Temple and Schur bounds for Cu₃Ni₂ as an open chain of 5

Sites 1, 3, 5 are Cu²⁺ (s = 1/2); sites 2, 4 are Ni²⁺ (s = 1). H = Σ J Sᵢ·Sⱼ over 4 bonds (model values, cm⁻¹):
J = 40 on 1–2, 2–3, 3–4
J = 35 on 4–5
Bound E(S), the lowest energy of total spin S, and find the ground state's spin.

Bounds are rounded outwards (lower ones down, upper ones up), and the squared elements w and the terms of Schur's sum are rounded up. Errors and differences come from the printed numbers.

With S(…) summing spins, H is H₀ = 40 S₁·S₂ + 35 S₄·S₅ + 40 S(1,2,4,5)·S₃ plus V = −40 S₁·S₃ − 40 S₃·S₅. If S(1,2), S(4,5) and S(1,2,4,5) have spins a, b and c, H₀ has Kambe's levels ε = 20 a(a+1) + 17.5 b(b+1) − 20 c(c+1) + 20 S(S+1) − 118.125. Piece by piece,
  −40 S₁·S₃ ≥ −40×(1/2)×(1/2) = −10
  −40 S₃·S₅ ≥ −40×(1/2)×(1/2) = −10
So V ≥ −10 − 10 = −20.

By Weyl, a sector's nth level is at least its nth ε − 20; ρ is this bound for n = 2. Its first Kambe state has ⟨H⟩ = η ≥ E, where each bond of V adds J × projection factors × the dot product of the groups it joins. V's squared elements w to other states follow from 6j symbols, and only nonzero ones are listed. Temple gives E ≥ η − Σw/(ρ − η) if η < ρ. The Schur complement gives E ≥ L if L < ρ and Σ w/(ε − 20 − L) ≤ η − L.

S = 1/2, 6 multiplets: (a, b, c) = (1/2, 1/2, 1) at ε = −115, (1/2, 1/2, 0) at −75, (1/2, 3/2, 1) at −62.5, (3/2, 1/2, 1) at −55, …
  η = −115 − 40×(−1/6)×(−1) − 40×(−1/6)×(−1) = −385/3, between −128.334 and −128.333, and ρ = −95.
  To (1/2, 3/2, 1) at −62.5: w = 40²×1/18 < 88.89
  To (3/2, 1/2, 1) at −55: w = 40²×1/18 < 88.89
  Temple: E ≥ −128.334 − 177.78/33.333 ≥ −133.67.
  Schur: L = −131.71 works, as 88.89/49.21 + 88.89/56.71 ≤ 1.807 + 1.568 = 3.375 ≤ 3.376.

S = 3/2, 7 multiplets: (a, b, c) = (1/2, 3/2, 2) at ε = −82.5, (3/2, 1/2, 2) at −75, (1/2, 1/2, 1) at −55, (3/2, 3/2, 2) at −22.5, …
  η = −82.5 − 40×(−1/12)×(−3/2) − 40×(1/4)×(−3/2) = −72.5, and ρ = −95.
  To (1/2, 1/2, 1) at −55: w = 40²×5/24 < 333.4
  To (3/2, 3/2, 2) at −22.5: w = 40²×1/16 = 100
  To (1/2, 3/2, 1) at −2.5: w = (−40 − 40)²×5/192 < 166.7
  To (3/2, 3/2, 1) at 57.5: w = 40²×1/48 < 33.34
  Temple fails, as η ≥ ρ.
  Schur: L = −95.01 works, as 333.4/20.01 + 100/52.51 + 166.7/72.51 + 33.34/132.51 ≤ 16.662 + 1.905 + 2.299 + 0.252 = 21.118 ≤ 22.51. Only L < ρ stops L from rising, although V doesn't couple the first state to the second.

Diagonalization certifies −130.34726 ≤ E(1/2) ≤ −130.34725. Errors from that upper end, relative to η − E ≈ −128.333 + 130.34725 = 2.01425, with Schur and Ritz keeping the lowest Kambe states exactly:
  Weyl: ≥ −135 (231%)
  Temple: ≥ −133.67 (165%)
  1 state: ≥ −131.71 (68%), ≤ −128.333 (100%)
  2 states: ≥ −131.72 (68%), ≤ −128.333 (100%)
  3 states: ≥ −130.98 (31%), ≤ −129.41 (47%)
  5 states: ≥ −130.34727 (<0.01%), ≤ −130.34718 (<0.01%)
Schur's bound holds at every size, but need not rise with it.
Second-order perturbation theory, −128.333 − 88.89/52.5 − 88.89/60 ≈ −131.51, is too low by 58% of η − E.

For other spins Weyl gives E(5/2) ≥ −62.5 from (3/2, 3/2, 3), E(7/2) ≥ 77.5 from (3/2, 3/2, 3). So S = 1/2 is lowest, by between −95.01 + 130.34725 = 35.33725 and −72.5 + 130.34726 = 57.84726 cm⁻¹.